Is there a gap in a four-state chain with the moves 02 ↔ 11 and 03 ↔ 21?

Each site of an infinite chain has the states |0⟩, |1⟩, |2⟩, |3⟩, and H = Σhᵢ, where hᵢ acts on 2 consecutive sites as P₁ + P₂, with orthogonal projectors on
P₁: |02⟩ − 2|11⟩
P₂: |03⟩ − 2|21⟩
Bound Δ, the infimum of the positive spectrum over all finite defects and domain walls between zero-energy states.

All bounds are rounded outwards (lower ones down, upper ones up). The percentage width comes from the printed bounds, as does the percentage after “at least”, which is rounded down.

The moves conserve the count N(1) + 2N(2) + 3N(3). Up to period 3, the repeating patterns on which no term acts are 0, 2, 3, 01, 13, 23, 001, 012, 013, 123, 133, 223 and 233.

Upper bounds. H maps a finite defect in such patterns only to other shapes and positions of it, and any positive level among these is at least Δ. A search of thousands of defects for low levels gave these examples:
- …222 0 222…, …222 11 222… and …222 031 222… form a closed class, which stays in place. On it 5H = [[1,−2,0], [−2,8,−2], [0,−2,1]]. Here there is 1 zero mode, and the next level is 1/5.
- …000 333…, …000 21 333…, …000 111 333… and …000 102 333… form a closed class, which stays in place. On it 5H = [[1,−2,0,0], [−2,5,−2,0], [0,−2,8,−2], [0,0,−2,1]]. Here there is 1 zero mode, and the next level is (5 − 2√5)/5 ≤ 0.1056.
- …000 3020 222… belongs to a closed class of 44 shapes, which stays in place. Here there is 1 zero mode, and the next level is at most 0.03007.

On 3 sites, h₁+h₂ splits the strings on which it acts into connected classes:
002 011 (and 10 more with this spectrum): [[1,−2], [−2,4]]/5, eigenvalues 0, 1
003 021 102 111: [[1,−2,0,0], [−2,5,0,−2], [0,0,1,−2], [0,−2,−2,8]]/5, characteristic polynomial x(x − 1)(5x² − 10x + 1), eigenvalues 0, (5 − 2√5)/5, 1, (5 + 2√5)/5
031 202 211: [[1,0,−2], [0,1,−2], [−2,−2,8]]/5, eigenvalues 0, 1/5, 9/5

Lower bounds. Let εₘ be the least nonzero level of m consecutive terms with open ends. Terms more than 1 apart commute, so their products are ≥ 0, and ‖h‖ ≤ 1. Squaring the block and adding its translates, as Knabe did, then gives Δ ≥ (mεₘ − 1)/(m − 1), which no length below makes positive. More flexibly, a semidefinite program makes Σᵢⱼhᵢhⱼ/(m − |i − j|) − γΣhᵢ/m + Y⊗1 − 1⊗Y ≥ 0 on the block, where Y acts on the excited states of m − 1 terms, within each class of strings that they connect. Over all translates Y cancels and only distant products are missing, so H² ≥ γH and Δ ≥ γ.
m | largest matrix | εₘ ≥ | in the class of | unknowns in Y | γ | seconds
2 | 4 | 0.1055 | 003 | 2 | fails (≈ −0.76) | 0.02
3 | 7 | 0.0343 | 0031 | 20 | fails (≈ −0.11) | 0.05
4 | 13 | 0.0343 | 00031 | 144 | fails (≈ −0.0081) | 0.2
5 | 24 | 0.0328 | 030031 | 910 | 0.0121 | 5

What mattered at m = 5. Each version of that inequality is limited by a worst block state (uncertified), whose products at distance 0, 1, … add up to about the best γ, in units of its energy. With Y = 0 it has 5, 16, 33, 34, 12% of its energy on successive terms (averaged over degenerate states), whereas Y forces equal shares.
version | % of its energy in the leading parts of h | products by distance | γ
Y = 0 | P₁: 80, P₂: 20 | 1.000, −1.303, 0.143, 0.004, ≈0 | none
no products beyond distance 1 | P₁: 80, P₂: 20 | 1.000, −1.288 | none
full | P₁: 75, P₂: 25 | 1.0000, −1.1551, 0.1622, 0.0042, 0.0009 | 0.0121

So 0.0121 ≤ Δ ≤ 0.03007, a width of 60% of the upper bound. The level ε₅ exceeds Δ by at least 9.0%.